At which order in the interaction does each density-matrix bound fail? HMgSiH₃ with Mg–Si at 3.1 Å, (4e, 6o)

The model geometry is C3v, with these bond lengths in Å: Mg–Si 2.59; Mg–H1 1.72; Si–H2, Si–H3, Si–H4 1.50. Angles: Si–Mg–H1 180°, H2–Si–Mg 113°. From there Mg–Si is set to 3.1 Å, the pieces moving rigidly. H is the Coulomb Hamiltonian of 4 electrons in the 6 active orbitals of a ¹A′ CASSCF/def2-SVP solution, with 13 inner orbitals (10 a′, 3 a″) kept full. The orbitals listed are the canonical Hartree–Fock orbitals of this H. This finite model is defined by its integrals in double precision, and its lower bounds say nothing about the continuum.

Orbitals (Cs labels; main atomic weights; outer means beyond the valence shells):
1 (a′): σ(Mg–H1); H1 1s 60%, Mg 3s 34%
2 (a′): σ(Mg–Si); Si 3p 49%, Si 3s 16%, H1 1s 12%
3 (a′): σ*(Mg–Si, Mg–H1); Mg 3s 46%, Si 3p 17%, H1 1s 12%
4 (a′): σ*(Mg–H1); Mg 3p 70%, H1 1s 15%
5 (a′), 6 (a″): outer

The determinant Φ with occupations |220000⟩ lies at −490.6577 hartree. E is H's lowest singlet eigenvalue, in millihartree (mEh) from there, and −E will be called the correlation energy. Now let F be Φ's Fock operator and H(λ) = F + λ(H − F), with integrals again in double precision. E(λ) is its lowest singlet eigenvalue minus ⟨Φ|H(λ)|Φ⟩. How do the lower bounds on E(λ)/λ² depend on λ?

Energy bounds are rounded outwards (lower ones down, upper ones up). The gaps and percentages that follow come from the printed numbers, and are rounded up where marked ≤.

⟨H⟩ is linear in the one- and two-electron density matrices (the moments), so its minimum under conditions that every state obeys is a lower bound, here certified in interval arithmetic. The minimizing moments are called the optimum. With annihilators a, occupations n = a†a and their total N, ⟨B†B⟩ ≥ 0 for any linear combination B of monomials aa (D), a†a† (Q) or a†a (G). For aaa (T1) or a†aa (T2), the three-electron terms cancel in ⟨B†B + BB†⟩ ≥ 0. The moments are spin-invariant, and obey the sum rules ⟨X(N − 4)⟩ = ⟨XS_z⟩ = 0 for X = 1 or a†a.

The orbital energies are −416, −324, 164, 517, 655, 702 mEh. As λ → 0, E/λ² tends to the MP2 energy. In it, moving electrons i,j → a,b gives −c(x² + y² − xy)/Δ, with the repulsion integrals x = (i,a|j,b) and y = (i,b|j,a), the rise Δ in orbital energies, and c = 1, 2 or 4 orderings of the indices. The largest terms are:
2,2 → 3,3: (2,3|2,3) = 75, so −75²/976 = −5.8
1,1 → 4,4: (1,4|1,4) = 83, so −83²/1866 = −3.7
1,1 → 5,5: (1,5|1,5) = 80, so −80²/2142 = −3.0
1,1 → 6,6: (1,6|1,6) = 78, so −78²/2236 = −2.7
1,1 → 3,4: (1,3|1,4) = 43, so −2×43²/1513 = −2.4
1,2 → 3,4: (1,3|2,4) = 28 and (1,4|2,3) = 20, so −4×(28² + 20² − 28×20)/1421 = −1.8
1,1 → 3,3: (1,3|1,3) = 36, so −36²/1160 = −1.1
From unrounded integrals, all terms add up to −24.61 (uncertified).

Bounds on E/λ², from above by the numerically exact full-CI state Ψ, with each gap as a share of that correlation energy. Pauli caps each spin orbital at one electron, and – was not solved.
λ | weight of Φ | upper | D+Pauli | DQ | DG | DQG | DQG+T1 | DQG+T1+T2
1/32 | 0.99998 | −24.9003 | −17255 (69196%) | −40.71 (63%) | −25.0784 (0.72%) | −25.0235 (0.49%) | −24.9133 (0.052%) | –
1/16 | 0.99993 | −25.1988 | −8680 (34346%) | −40.95 (63%) | −25.3775 (0.71%) | −25.3231 (0.49%) | −25.2112 (0.049%) | –
1/8 | 0.9997 | −25.8179 | −4394 (16919%) | −41.45 (61%) | −25.9988 (0.70%) | −25.9451 (0.49%) | −25.8296 (0.045%) | −25.8180 (≤ 0.00039%)
1/4 | 0.9987 | −27.1519 | −2252 (8194%) | −42.52 (57%) | −27.3411 (0.70%) | −27.2881 (0.50%) | −27.1642 (0.045%) | −27.1520 (≤ 0.00037%)
1/2 | 0.9935 | −30.2802 | −1187 (3820%) | −44.97 (49%) | −30.503 (0.74%) | −30.4497 (0.56%) | −30.3032 (0.076%) | −30.2804 (≤ 0.00067%)
1 | 0.954 | −39.3191 | −668 (1599%) | −51.61 (31%) | −39.724 (1.0%) | −39.645 (0.83%) | −39.4302 (0.28%) | −39.3198 (0.0018%)
2 | 0.130 | −89.0408 | −442 (396%) | −246.3 (177%) | −92.31 (3.7%) | −91.05 (2.3%) | −89.780 (0.83%) | −89.0638 (0.026%)
−1/2 | 0.9971 | −20.7269 | −630 (2940%) | −40.45 (95%) | −20.949 (1.1%) | −20.8576 (0.63%) | −20.7701 (0.21%) | −20.7270 (≤ 0.00049%)
−1 | 0.991 | −17.9057 | −351 (1860%) | −41.8 (133%) | −18.239 (1.9%) | −18.0818 (0.98%) | −17.9995 (0.52%) | −17.9061 (0.0022%)
seconds at λ = 1 | – | – | 0.03 | 0.04 | 0.07 | 0.08 | 0.2 | 0.8

If a gap in E goes as λᵖ, then doubling λ multiplies the gap in E/λ² by 2ᵖ⁻².
conditions | λ | p
D+Pauli | 1/32 to 1/16 | 2 + log₂(8654.8012/17230.0997) = 1.0
DQ | 1/32 to 1/16 | 2 + log₂(15.7512/15.8097) = 2.0
DG | 1/32 to 1/16 | 2 + log₂(0.1787/0.1781) = 2.0
DQG | 1/32 to 1/16 | 2 + log₂(0.1243/0.1232) = 2.0
DQG+T1 | 1/32 to 1/16 | 2 + log₂(0.0124/0.0130) = 1.9
To judge by these couplings: D+Pauli fails already at first order; DQ, DG, DQG and DQG+T1 get the second-order (MP2) term wrong; DQG+T1+T2 is too tight to measure.

An eigenvalue is the least value of a condition's mean square over B with coefficients of norm 1. These are uncertified, like the moments below (– if above −10⁻⁵).
λ | 1/8 | 1/4 | 1/2 | 1 | 2 | −1/2 | −1
G at the DQ optimum | −0.00080 | −0.0034 | −0.015 | −0.081 | −1.0 | −0.010 | −0.035
T1 at the DQG optimum | – | −0.00003 | −0.00016 | −0.0011 | −0.046 | −0.00008 | −0.00028
T2 at the DQG optimum | −0.00001 | −0.00005 | −0.00026 | −0.0020 | −0.053 | −0.00013 | −0.00047

At λ = 1/4, the DQ optimum violates G, for example on orbitals 1 [σ(Mg–H1)], 2 [σ(Mg–Si)], 3 [σ*(Mg–Si, Mg–H1)] and 4 [σ*(Mg–H1)]. Take B₁ = a†₃↑a₂↑, B₂ = a†₂↓a₃↓ and B₃ = a†₁↑a₄↑.
rounded mean of | Ψ | DQ
B₁†B₁ = n₂↑(1−n₃↑) = n₂↑ − n₂↑n₃↑ | 0.99918 | 0.99897
B₂†B₂ = (1−n₂↓)n₃↓ = n₃↓ − n₂↓n₃↓ | 0.00053 | 0.00090
B₃†B₃ = (1−n₁↑)n₄↑ = n₄↑ − n₁↑n₄↑ | 0.00025 | 0.00051
B₁†B₂ = a†₂↑a₃↑a†₂↓a₃↓ = a†₂↑a†₂↓a₃↓a₃↑ | −0.02188 | −0.03058
B₁†B₃ = a†₂↑a₃↑a†₁↑a₄↑ = −a†₁↑a†₂↑a₄↑a₃↑ | 0.00145 | 0.01782
B₂†B₃ = a†₃↓a₂↓a†₁↑a₄↑ = −a†₁↑a†₃↓a₄↑a₂↓ | −0.00005 | 0.00000
For B = B₁ + 16B₂ − 13B₃, the last column gives ⟨B†B⟩ = 0.99897 + 256×0.00090 + 169×0.00051 − 32×0.03058 − 26×0.01782 − 416×0.00000 = −0.12632, against 0.46005 in Ψ.

At λ = 1/4, the DQG optimum violates T1, for example on orbitals 1 [σ(Mg–H1)], 2 [σ(Mg–Si)] and 3 [σ*(Mg–Si, Mg–H1)]. Take B₁ = a₃↑a₁↓a₁↑, B₂ = a₃↑a₂↓a₂↑ and B₃ = a₃↑a₂↑a₁↓ (braces are anticommutators).
rounded mean of | Ψ | DQG
{B₁†, B₁} = n₁↑n₁↓n₃↑ + (1−n₁↑)(1−n₁↓)(1−n₃↑) = 1 − n₁↑ − n₁↓ − n₃↑ + n₁↑n₁↓ + n₁↑n₃↑ + n₁↓n₃↑ | 0.000900 | 0.000842
{B₂†, B₂} = n₂↑n₂↓n₃↑ + (1−n₂↑)(1−n₂↓)(1−n₃↑) | 0.000174 | 0.000148
{B₃†, B₃} = n₁↓n₂↑n₃↑ + (1−n₁↓)(1−n₂↑)(1−n₃↑) | 0.000113 | 0.000103
{B₁†, B₂} = [n₃↑ + (1−n₃↑)]a†₁↑a†₁↓a₂↓a₂↑ = a†₁↑a†₁↓a₂↓a₂↑ | 0.000198 | 0.000226
{B₁†, B₃} = −[n₁↓n₃↑ − (1−n₁↓)(1−n₃↑)]a†₁↑a₂↑ = (1 − n₁↓ − n₃↑)a†₁↑a₂↑ | −0.000253 | −0.000209
{B₂†, B₃} = −[n₂↑n₃↑ − (1−n₂↑)(1−n₃↑)]a†₂↓a₁↓ = (1 − n₂↑ − n₃↑)a†₂↓a₁↓ | 0.000013 | 0.000020
For B = B₁ − 2B₂ + 2B₃, the last column gives ⟨B†B + BB†⟩ = 0.000842 + 4×0.000148 + 4×0.000103 − 4×0.000226 − 4×0.000209 − 8×0.000020 = −0.000054, against 0.000140 in Ψ.

At λ = 1/4, the DQG optimum violates T2, for example on orbitals 1 [σ(Mg–H1)], 2 [σ(Mg–Si)] and 4 [σ*(Mg–H1)]. Take B₁ = a†₄↓a₄↑a₁↑, B₂ = a†₄↓a₄↑a₂↑ and B₃ = a†₁↓a₂↑a₁↑.
rounded mean of | Ψ | DQG
{B₁†, B₁} = n₁↑n₄↑(1−n₄↓) + (1−n₁↑)(1−n₄↑)n₄↓ = n₄↓ + n₁↑n₄↑ − n₁↑n₄↓ − n₄↑n₄↓ | 0.000142 | 0.000130
{B₂†, B₂} = n₂↑n₄↑(1−n₄↓) + (1−n₂↑)(1−n₄↑)n₄↓ | 0.000114 | 0.000085
{B₃†, B₃} = n₁↑(1−n₁↓)n₂↑ + (1−n₁↑)n₁↓(1−n₂↑) | 0.000010 | 0.000007
{B₁†, B₂} = [n₄↑(1−n₄↓) − (1−n₄↑)n₄↓]a†₁↑a₂↑ = (n₄↑ − n₄↓)a†₁↑a₂↑ | −0.000018 | −0.000029
{B₁†, B₃} = [n₁↑ + (1−n₁↑)]a†₁↓a†₄↑a₄↓a₂↑ = a†₁↓a†₄↑a₄↓a₂↑ | −0.000018 | −0.000029
{B₂†, B₃} = −[n₂↑ + (1−n₂↑)]a†₁↓a†₄↑a₄↓a₁↑ = −a†₁↓a†₄↑a₄↓a₁↑ | −0.000012 | −0.000020
For B = B₁ + B₂ + 3B₃, the last column gives ⟨B†B + BB†⟩ = 0.000130 + 0.000085 + 9×0.000007 − 2×0.000029 − 6×0.000029 − 6×0.000020 = −0.000074, against 0.000130 in Ψ.

At λ = 2, the DQ optimum violates G, for example on orbitals 1 [σ(Mg–H1)], 2 [σ(Mg–Si)] and 5 [outer]. Take B₁ = a†₅↑a₂↓ and B₂ = a†₁↑a₂↓.
rounded mean of | Ψ | DQ
B₁†B₁ = n₂↓(1−n₅↑) = n₂↓ − n₂↓n₅↑ | 0.436 | 0.276
B₂†B₂ = (1−n₁↑)n₂↓ = n₂↓ − n₁↑n₂↓ | 0.102 | −0.035
B₁†B₂ = −n₂↓a†₁↑a₅↑ | 0.024 | 0.328
The last column's −0.035 for B₂ is already impossible, and the cross term makes it worse. For B = B₁ − B₂, ⟨B†B⟩ = 0.276 − 0.035 − 2×0.328 = −0.415, against 0.490 in Ψ.

The DQ gap is 30 times the DG gap with repulsion (λ = 1), and 72 times it with attraction (λ = −1).